A particle in a wavy disc with the harmonics 1 and 6

A hard wall follows (1.5ρ cos t, ρ sin t), with ρ = 1 + 0.3 cos t + 0.05 cos 6t. Bound the lowest eigenvalue λ of the continuum −∇² inside.

Bounds, including those on the sums u and v, are rounded outwards (lower ones down, upper ones up). Percentages come from the printed bounds.

The area is 1.569375π, so Faber–Krahn gives λ ≥ 3.685. In polar coordinates, these two sums solve −∇²ψ = k²ψ exactly, for k = 1.94 and 2.03:

u = J₀(1.94r) + 0.58 J₁(1.94r) cos θ + 0.76 J₂(1.94r) cos 2θ + 0.24 J₃(1.94r) cos 3θ − 0.86 J₄(1.94r) cos 4θ + 1.3 J₅(1.94r) cos 5θ + 4.7 J₆(1.94r) cos 6θ
v = J₀(2.03r) + 0.79 J₁(2.03r) cos θ + 0.69 J₂(2.03r) cos 2θ + 0.49 J₃(2.03r) cos 3θ − 1.5 J₄(2.03r) cos 4θ + 2.7 J₅(2.03r) cos 5θ + 1.1 J₆(2.03r) cos 6θ

Along the part of the wall that symmetry doesn't repeat, with each term rounded to three decimals and left out if that gives zero:

t | r, θ | u on the wall | v on the wall
0° | 2.025, 0.0° | −0.401 − 0.022 + 0.290 + 0.102 − 0.233 + 0.161 + 0.212 = 0.109 | −0.388 − 0.085 + 0.231 + 0.212 − 0.446 + 0.392 + 0.061 = −0.023
15° | 1.898, 10.1° | −0.398 + 0.035 + 0.308 + 0.084 − 0.152 + 0.081 + 0.075 = 0.033 | −0.403 − 0.007 + 0.258 + 0.178 − 0.295 + 0.198 + 0.022 = −0.049
30° | 1.684, 21.1° | −0.337 + 0.127 + 0.271 + 0.038 − 0.015 − 0.021 − 0.050 = 0.013 | −0.368 + 0.126 + 0.240 + 0.083 − 0.029 − 0.052 − 0.015 = −0.015
45° | 1.545, 33.7° | −0.259 + 0.164 + 0.142 − 0.014 + 0.080 − 0.055 − 0.049 = 0.009 | −0.303 + 0.188 + 0.129 − 0.031 + 0.159 − 0.137 − 0.015 = −0.010
60° | 1.375, 49.1° | −0.128 + 0.171 − 0.051 − 0.050 + 0.075 − 0.014 + 0.012 = 0.015 | −0.181 + 0.213 − 0.047 − 0.112 + 0.152 − 0.035 + 0.004 = −0.006
75° | 1.122, 68.1° | 0.124 + 0.121 − 0.214 − 0.035 − 0.002 + 0.013 + 0.006 = 0.013 | 0.068 + 0.160 − 0.204 − 0.079 − 0.003 + 0.033 + 0.002 = −0.023
90° | 0.950, 90.0° | 0.315 − 0.241 − 0.022 − 0.004 = 0.048 | 0.265 − 0.232 − 0.045 − 0.001 = −0.013
105° | 0.960, 111.9° | 0.303 − 0.126 − 0.176 + 0.024 − 0.001 − 0.006 + 0.002 = 0.020 | 0.253 − 0.171 − 0.170 + 0.054 − 0.002 − 0.016 + 0.001 = −0.051
120° | 1.031, 130.9° | 0.224 − 0.219 − 0.038 + 0.026 + 0.028 + 0.004 + 0.002 = 0.027 | 0.171 − 0.294 − 0.037 + 0.059 + 0.058 + 0.010 + 0.001 = −0.032
135° | 1.004, 146.3° | 0.254 − 0.280 + 0.100 + 0.006 + 0.019 + 0.008 − 0.005 = 0.102 | 0.202 − 0.377 + 0.096 + 0.013 + 0.038 + 0.020 − 0.001 = −0.009
150° | 0.961, 158.9° | 0.303 − 0.315 + 0.181 − 0.012 − 0.002 + 0.002 − 0.002 = 0.155 | 0.253 − 0.427 + 0.175 − 0.027 − 0.005 + 0.004 − 0.001 = −0.028
165° | 1.045, 169.9° | 0.208 − 0.328 + 0.256 − 0.028 − 0.023 − 0.006 + 0.003 = 0.082 | 0.154 − 0.440 + 0.245 − 0.063 − 0.048 − 0.016 + 0.001 = −0.167
180° | 1.125, 180.0° | 0.120 − 0.324 + 0.298 − 0.038 − 0.040 − 0.014 + 0.009 = 0.011 | 0.064 − 0.429 + 0.284 − 0.087 − 0.081 − 0.035 + 0.003 = −0.281

A fine grid with a bound on the second derivative proves u ≥ 0.0082 and v ≤ −0.0058 on the whole wall. As v(0) = 1, a nodal domain of v lies inside, so λ ≤ 2.03² = 4.1209. If u were negative somewhere inside, that nodal domain would have the level 1.94², and so by Faber–Krahn an area of at least 1.536π. For r ≤ 0.2, |Jₘ(x)| ≤ (x/2)ᵐ/m! gives u ≥ J₀(0.388) − 0.128 > 0. The remaining area 1.529375π is too small. So u is positive, and by Barta λ ≥ 1.94² = 3.7636. Linear programs for the coefficients, which must leave a margin for the gaps in the grid, give:

highest order | lower | upper | gap/upper | time
0 | 1.41 | none found | – | 0.2 s
1 | 2.16 | 6.41 | 66% | 0.4 s
2 | 3.50 | 4.29 | 18% | 0.4 s
4 | 3.58 | 4.29 | 17% | 0.7 s
7 | 3.87 | 4.05 | 4.4% | 1.0 s
11 | 3.930 | 4.003 | 1.8% | 1.3 s
17 | 3.934 | 4.000 | 1.7% | 1.3 s

The best lower bound, 3.934, beats Faber–Krahn by 6.8%.